A lower bound worked in full for H₂BBH, (3e, 4o)

The model geometry is planar C2v, with these bond lengths in Å: B1–B2 1.58; B1–H1 1.19; B2–H2, B2–H3 1.21. Angles: B2–B1–H1 180°, H2–B2–B1 121°. H is the Coulomb Hamiltonian of 3 electrons in the 4 natural orbitals of a ²B₁ CASSCF/cc-pVDZ solution, with 5 inner orbitals (4 a₁, 1 b₂) kept full.

Orbitals (C2v labels; main atomic weights; outer means beyond the valence shells):
1 (a₁): σ(B1–H1); H1 1s 47%, B1 2p 32%
2 (b₁): π(B1–B2); B1 2p 69%, B2 2p 30%
3 (a₁): σ*(B1–H1); H1 1s 50%, B1 2s 28%
4 (b₂): partly outer

With E_pq = Σ_σ a†_pσ a_qσ, and leaving out the constant energy of the nuclei and inner orbitals, H = Σ h_pq E_pq + ½ Σ (pq|rs)(E_pq E_rs − δ_qr E_ps). The integrals below, rounded to whole millihartrees (mEh), define this finite model, whose lower bounds say nothing about the continuum. Those not related to them by permutation symmetry are zero.
h₁₁ = −1573, h₂₂ = −968, h₃₃ = −776, h₄₄ = −781, h₁₃ = −5
(11|11) = 636, (22|22) = 381, (33|33) = 653, (44|44) = 567, (11|22) = 334, (11|33) = 619, (11|44) = 566, (22|33) = 345, (22|44) = 332, (33|44) = 543
(12|12) = 20, (13|13) = 148, (14|14) = 108, (23|23) = 19, (24|24) = 8, (34|34) = 41
(11|13) = −47, (12|23) = 18, (13|22) = 59, (13|33) = −70, (13|44) = −7, (14|34) = 13

Enclose its lowest doublet energy E by a trial state and a certificate short enough to check.

Energy bounds are rounded outwards (lower ones down, upper ones up), and floors on eigenvalues and the certificate's constant are rounded down. Gaps come from the printed energies.

The determinant Φ with occupations |2100⟩ has E₀ = 2h₁₁ + h₂₂ + (11|11) + 2(11|22) − (12|12) = −2830. These orthogonal functions have its spin:
E₃₁²Φ/2, with coupling to Φ (13|13) = 148, lies −2h₁₁ + 2h₃₃ − (11|11) + (33|33) − 2(11|22) + 2(22|33) + (12|12) − (23|23) = 1634 above it
E₄₁²Φ/2, with coupling to Φ (14|14) = 108, lies −2h₁₁ + 2h₄₄ − (11|11) + (44|44) − 2(11|22) + 2(22|44) + (12|12) − (24|24) = 1523 above it
E₂₁E₃₂Φ, with squared norm 2 and coupling to Φ −h₁₃ − (11|13) + 2(12|23) − (13|22) = 29
On Φ and these, H − E₀ has the lower triangle [0; 148, 1634; 108, 41, 1523; 29, −2, −13, 1495]. The coefficients 1, −0.09, −0.07, −0.02 give E ≤ −2830 − 21.1509/1.0138 ≤ −2850.86. Full CI, which is numerically exact, gives E ≤ −2851.107, so the correlation energy E₀ − E is 21.107 mEh.

On 3 electrons, H is a sum over pairs of K = (h + h′)/2 + v, where h and h′ act on the pair's two electrons and v is their repulsion. A doublet has on average 1.5 singlet and 1.5 triplet pairs. Each costs at least K's lowest eigenvalue for its spin (the D condition). The normalized pair 11 has 2×(−1573)/2 + 636 = −937.0, and 12 has (−1573 − 968)/2 + 334 ± 20. Here are K's blocks, as rounded lower triangles, each with a floor on its eigenvalues that was proved by exact elimination.
Singlet 11, 13, 22, 33, 44: [−937.0; −70.0, −407.5; 20.0, 25.5, −587.0; 148.0, −102.5, 19.0, −123.0; 108.0, 18.4, 8.0, 41.0, −214.0] ≥ −982.2
Singlet 12, 23: [−916.5; 74.5, −508.0] ≥ −929.7
Singlet 14, 34: [−503.0; 3.5, −194.5] ≥ −503.1
Singlet 24: −534.5
Triplet 12, 23: [−956.5; −38.5, −546.0] ≥ −960.1
Triplet 13: −703.5
Triplet 14, 34: [−719.0; −22.5, −276.5] ≥ −720.2
Triplet 24: −550.5
So E ≥ −1.5×982.2 − 1.5×960.1 ≥ −2913.5, a gap of 296% of the correlation energy.

Holes give the Q condition. The full shell has the Fock elements F₁₁ = −1573 + 636 + 2×334 − 20 + 2×619 − 148 + 2×566 − 108 = 1825, F₂₂ = −968 + 381 + 2×334 − 20 + 2×345 − 19 + 2×332 − 8 = 1388, F₃₃ = −776 + 653 + 2×619 − 148 + 2×345 − 19 + 2×543 − 41 = 2683, F₄₄ = −781 + 567 + 2×566 − 108 + 2×332 − 8 + 2×543 − 41 = 2511 and F₁₃ = −49, and the energy tr(h + F) = 4309. Its 5 holes have −F for h and the same repulsion, and form 4 singlet and 6 triplet pairs.
Singlet 11, 13, 22, 33, 44: [−276.5; −49.1, −360.0; 20.0, 25.5, −313.0; 148.0, −81.7, 19.0, −688.5; 108.0, 18.4, 8.0, 41.0, −688.5] ≥ −751.1
Singlet 12, 23: [−449.3; 89.3, −653.8] ≥ −687.4
Singlet 14, 34: [−410.0; 18.3, −714.5] ≥ −715.6
Singlet 24: at least −634.8
Triplet 12, 23: [−489.3; −53.3, −691.8] ≥ −705.0
Triplet 13: −656.0
Triplet 14, 34: [−626.0; −7.8, −796.5] ≥ −796.9
Triplet 24: at least −650.8
So E ≥ 4309 − 4×751.1 − 6×796.9 = −3476.8, a gap of 2964%.

Subtracting squares first does better. Let γ_pq = ⟨E_pq⟩ and Γ_pq,rs = Σ_στ ⟨a†_pσ a†_qτ a_sτ a_rσ⟩ = Γ_qp,sr = Γ_rs,pq in a real state, so that ⟨H⟩ = Σ h_pq γ_pq + ½ Σ (pr|qs) Γ_pq,rs. ‖B‖² is ⟨B†B⟩ summed over any spin components, P†_pq = a†_p↑a†_q↓ + a†_q↑a†_p↓ (one term if p = q), and σ_pq = a†_p σ a_q with Pauli's matrices.
s₁ = ‖σ₁₃ + 0.24σ₁₁ − 0.09σ₃₁ − 0.05σ₂₂‖² = 0.1971γ₁₁ + 0.0075γ₂₂ + 3γ₃₃ + 1.44γ₁₃ − 0.1728Γ₁₁,₁₁ + 0.024Γ₁₂,₁₂ + 0.048Γ₁₂,₂₁ − 2.0162Γ₁₃,₁₃ − 1.0081Γ₁₃,₃₁ − 0.0075Γ₂₂,₂₂ − 1.3104Γ₁₁,₁₃ + 0.54Γ₁₁,₃₃ + 0.182Γ₁₂,₂₃ + 0.091Γ₁₂,₃₂
s₂ = ‖σ₄₄‖² = 3γ₄₄ − 3Γ₄₄,₄₄
s₃ = ‖E₁₄ + 0.15E₃₄ + 0.07E₄₁‖² = 0.0049γ₁₁ + 1.0225γ₄₄ + 1.0049Γ₁₄,₄₁ + 0.0225Γ₃₄,₄₃ + 0.14Γ₁₁,₄₄ + 0.021Γ₁₃,₄₄ + 0.3Γ₁₄,₄₃
s₄ = ‖P†₁₁ + 0.09P†₃₃ + 0.07P†₄₄ + 0.04P†₂₂‖² = 1.0146 − γ₁₁ − 0.0016γ₂₂ − 0.0081γ₃₃ − 0.0049γ₄₄ + 0.5Γ₁₁,₁₁ + 0.0008Γ₂₂,₂₂ + 0.00405Γ₃₃,₃₃ + 0.00245Γ₄₄,₄₄ + 0.04Γ₁₁,₂₂ + 0.09Γ₁₁,₃₃ + 0.07Γ₁₁,₄₄ + 0.0036Γ₂₂,₃₃ + 0.0028Γ₂₂,₄₄ + 0.0063Γ₃₃,₄₄
s₅ = ‖σ₁₁ − 0.24σ₁₃ + 0.02σ₃₁ + 0.01σ₂₂‖² = 3.0012γ₁₁ + 0.0003γ₂₂ + 0.1728γ₃₃ − 1.44γ₁₃ − 3Γ₁₁,₁₁ − 0.02Γ₁₂,₁₂ − 0.04Γ₁₂,₂₁ − 0.116Γ₁₃,₁₃ − 0.058Γ₁₃,₃₁ − 0.0003Γ₂₂,₂₂ + 1.32Γ₁₁,₁₃ + 0.0288Γ₁₁,₃₃ + 0.0088Γ₁₂,₂₃ + 0.0044Γ₁₂,₃₂

In ⟨H⟩ − 171.8s₁ − 131.9s₂ − 117.3s₃ − 431s₄ − 41.9s₅, these coefficients change:
constant: −1.0146×431 ≥ −437.3
γ₁₁: −1573 − 0.1971×171.8 − 0.0049×117.3 + 431 − 3.0012×41.9 ≈ −1302.19
γ₂₂: −968 − 0.0075×171.8 + 0.0016×431 − 0.0003×41.9 ≈ −968.61
γ₃₃: −776 − 3×171.8 + 0.0081×431 − 0.1728×41.9 ≈ −1295.15
γ₄₄: −781 − 3×131.9 − 1.0225×117.3 + 0.0049×431 ≈ −1294.53
γ₁₃: −10 − 1.44×171.8 + 1.44×41.9 ≈ −197.06
Γ₁₁,₁₁: 318 + 0.1728×171.8 − 0.5×431 + 3×41.9 ≈ 257.89
Γ₁₂,₁₂: 334 − 0.024×171.8 + 0.02×41.9 ≈ 330.71
Γ₁₂,₂₁: 20 − 0.048×171.8 + 0.04×41.9 ≈ 13.43
Γ₁₃,₁₃: 619 + 2.0162×171.8 + 0.116×41.9 ≈ 970.24
Γ₁₃,₃₁: 148 + 1.0081×171.8 + 0.058×41.9 ≈ 323.62
Γ₁₄,₄₁: 108 − 1.0049×117.3 ≈ −9.87
Γ₂₂,₂₂: 190.5 + 0.0075×171.8 − 0.0008×431 + 0.0003×41.9 ≈ 191.46
Γ₃₃,₃₃: 326.5 − 0.00405×431 ≈ 324.75
Γ₃₄,₄₃: 41 − 0.0225×117.3 ≈ 38.36
Γ₄₄,₄₄: 283.5 + 3×131.9 − 0.00245×431 ≈ 678.14
Γ₁₁,₁₃: −94 + 1.3104×171.8 − 1.32×41.9 ≈ 75.82
Γ₁₁,₂₂: 20 − 0.04×431 = 2.76
Γ₁₁,₃₃: 148 − 0.54×171.8 − 0.09×431 − 0.0288×41.9 ≈ 15.23
Γ₁₁,₄₄: 108 − 0.14×117.3 − 0.07×431 ≈ 61.41
Γ₁₂,₂₃: 36 − 0.182×171.8 − 0.0088×41.9 ≈ 4.36
Γ₁₂,₃₂: 118 − 0.091×171.8 − 0.0044×41.9 ≈ 102.18
Γ₁₃,₄₄: 26 − 0.021×117.3 ≈ 23.54
Γ₁₄,₄₃: 26 − 0.3×117.3 = −9.19
Γ₂₂,₃₃: 19 − 0.0036×431 ≈ 17.45
Γ₂₂,₄₄: 8 − 0.0028×431 ≈ 6.79
Γ₃₃,₄₄: 41 − 0.0063×431 ≈ 38.28
Sharing each, unrounded, among its equal moments gives new integrals, and a new K.
Singlet 11, 13, 22, 33, 44: [−786.41; −16.06, −4.80; 2.76, 25.46, −585.70; 15.23, −168.66, 17.45, −645.64; 61.41, 16.64, 6.79, 38.28, 61.76] ≥ −791.93
Singlet 12, 23: [−791.25; 4.01, −767.88] ≥ −791.93
Singlet 14, 34: [−742.23; −60.86, −713.48] ≥ −790.39
Singlet 24: at least −791.57
Triplet 12, 23: [−818.11; 0.35, −805.88] ≥ −818.13
Triplet 13: at least −652.05
Triplet 14, 34: [−722.48; −51.67, −790.20] ≥ −818.12
Triplet 24: at least −807.57
So E ≥ −437.3 − 1.5×791.93 − 1.5×818.13 = −2852.39, a gap of 6.1%, and with the short trial state −2852.39 ≤ E ≤ −2850.86.

What each square buys, with the weights optimized afresh each time:
square | E ≥ with those up to it | E ≥ with all but it
s₁ | −2866.3 | −2884.9
s₂ | −2861.3 | −2854.6
s₃ | −2860.2 | −2853.1
s₄ | −2859.9 | −2860.2
s₅ | −2852.4 | −2859.9

A semidefinite program over all squares of aa, a†a† and a†a (DQG) certifies −2851.617 (a gap of 2.4%, in 0.07 s). Adding T1 and T2′, the sums of two squares of cubic operators whose three-electron terms cancel, gives −2851.108 (exact but for rounding).